Grand potential of free fermions on the stacked kagome lattice with two types of bond at T = 1/2

The infinite stacked kagome lattice has sites A, B and C in each cell (r₁,r₂,r₃). With a bare letter meaning cell 0, the bonds of type 1 are the translates of A–B, A–B(−1,0,0), A–C, A–C(0,−1,0), B–C and B–C(1,−1,0); those of type 2 are the translates of A–A(0,0,1), B–B(0,0,1) and C–C(0,0,1). Spinless fermions hop with the one-particle matrix h, whose elements are −3 on type 1 and −1 on type 2, at zero chemical potential. With Boltzmann's constant 1, bound W = −T ln 2 − Ω, where Ω is the grand potential per site.

Bounds are rounded outwards (lower ones down, upper ones up), and the gaps between them come from the printed numbers.

Over h's eigenvalues ε, Ω = ⟨ε⟩/2 − T⟨ln 2cosh(ε/2T)⟩. So W is the mean of g(x) = (1/2) ln cosh(√x) over the spectrum of x = h². As a sum of T ln(1 + x/ν²) over Matsubara frequencies ν, g has derivatives of alternating sign. The largest absolute row sum of h is 14, so x ≤ 196.

Summing the squares in a row of hᵏ gives the diagonal of h²ᵏ.
h²: 4×3² + 2×1² = 38; h⁴: 38² + 12×9² + 8×6² + 2×1² = 2706; h⁶: 4×207² + 2×111² + 108² + 10×54² + 36×27² + 8×9² + 2×1² = 263756.

For k = 0, 1, …, the moments mₖ = ⟨xᵏ⟩ begin 1, 38, 2706, 263756, 31459570, 4259435148, 624190216812, 96279989373480. The means of (196 − x)xᵏ begin 158, 4742, 266620, 20236606, 1906640572, 210659072196.

A Gauss, Radau or Lobatto rule replaces the spectrum by a few weighted nodes with the same moments up to order K, fixing none, one or both ends of x's range as nodes. The others are the roots of a polynomial that is orthogonal under the weight which vanishes at those ends. The rule integrates a Hermite interpolant of g, whose remainder has one sign, so rules with a node at 0 give lower bounds and the others upper bounds.
K = 1: Lobatto gives (79/98) g(0) + (19/98) g(196), so W ≥ 1.289.
   Gauss gives g(38), so W ≤ 2.736.
K = 2: Radau gives (631/1353) g(0) + (722/1353) g(1353/19), so W ≥ 2.066.
   Radau gives 0.9519 g(2371/79) + 0.04812 g(196) ≈ 2.2775 + 0.3202, so W ≤ 2.598.
K = 3: Lobatto gives 0.3758 g(0) + 0.6034 g(56.23) + 0.02079 g(196) ≈ 0 + 2.053 + 0.138, so W ≥ 2.191.
   Gauss, from the roots of 631x² − 80464x + 1350146, gives 0.7935 g(19.88) + 0.20649 g(107.64) ≈ 1.494 + 1.000, so W ≤ 2.494.
K = 4: Radau, from the roots of x² − 178.4x + 5763, gives 0.2932 g(0) + 0.6208 g(42.36) + 0.08602 g(136.0) ≈ 0 + 1.8051 + 0.4718, so W ≥ 2.276.
   Radau, from the roots of x² − 98.428x + 1266.6, gives 0.6839 g(15.22) + 0.30474 g(83.205) + 0.01139 g(196) ≈ 1.0972 + 1.2843 + 0.0758, so W ≤ 2.458.

Gaps are relative to the last row's midpoint, W ≈ 2.37, and some odd K are skipped.
K | W ≥ | W ≤ | gap/W
5 | 2.307 | 2.427 | 5.1%
6 | 2.333 | 2.413 | 3.4%
7 | 2.345 | 2.402 | 2.4%
8 | 2.355 | 2.395 | 1.7%
10 | 2.363 | 2.384 | 0.89%
12 | 2.367 | 2.380 | 0.55%
14 | 2.3705 | 2.3769 | 0.27%
These rules and 14 exact moments took 0.4 s. The high-temperature series begins 19/2 − 451/4 + 131878/45 − 53481269/504 ≈ −103286, with growing terms. At K = 8, knowing only x ≤ 392 gives W ≤ 2.399, and having no ceiling W ≤ 2.402, which multiply the gap by 1.1 and 1.2.

The derivatives of ½√x tanh(√x/2T) and of √x alternate too. At K = 14, the first gives the energy −2.698 ≤ ⟨H − μN⟩ ≤ −2.675 per site, hence for the entropy s = (⟨H − μN⟩ − Ω)/T, 0.038 ≤ s ≤ 0.097. The second gives −2.717 ≤ Ω ≤ −2.677 at T = 0.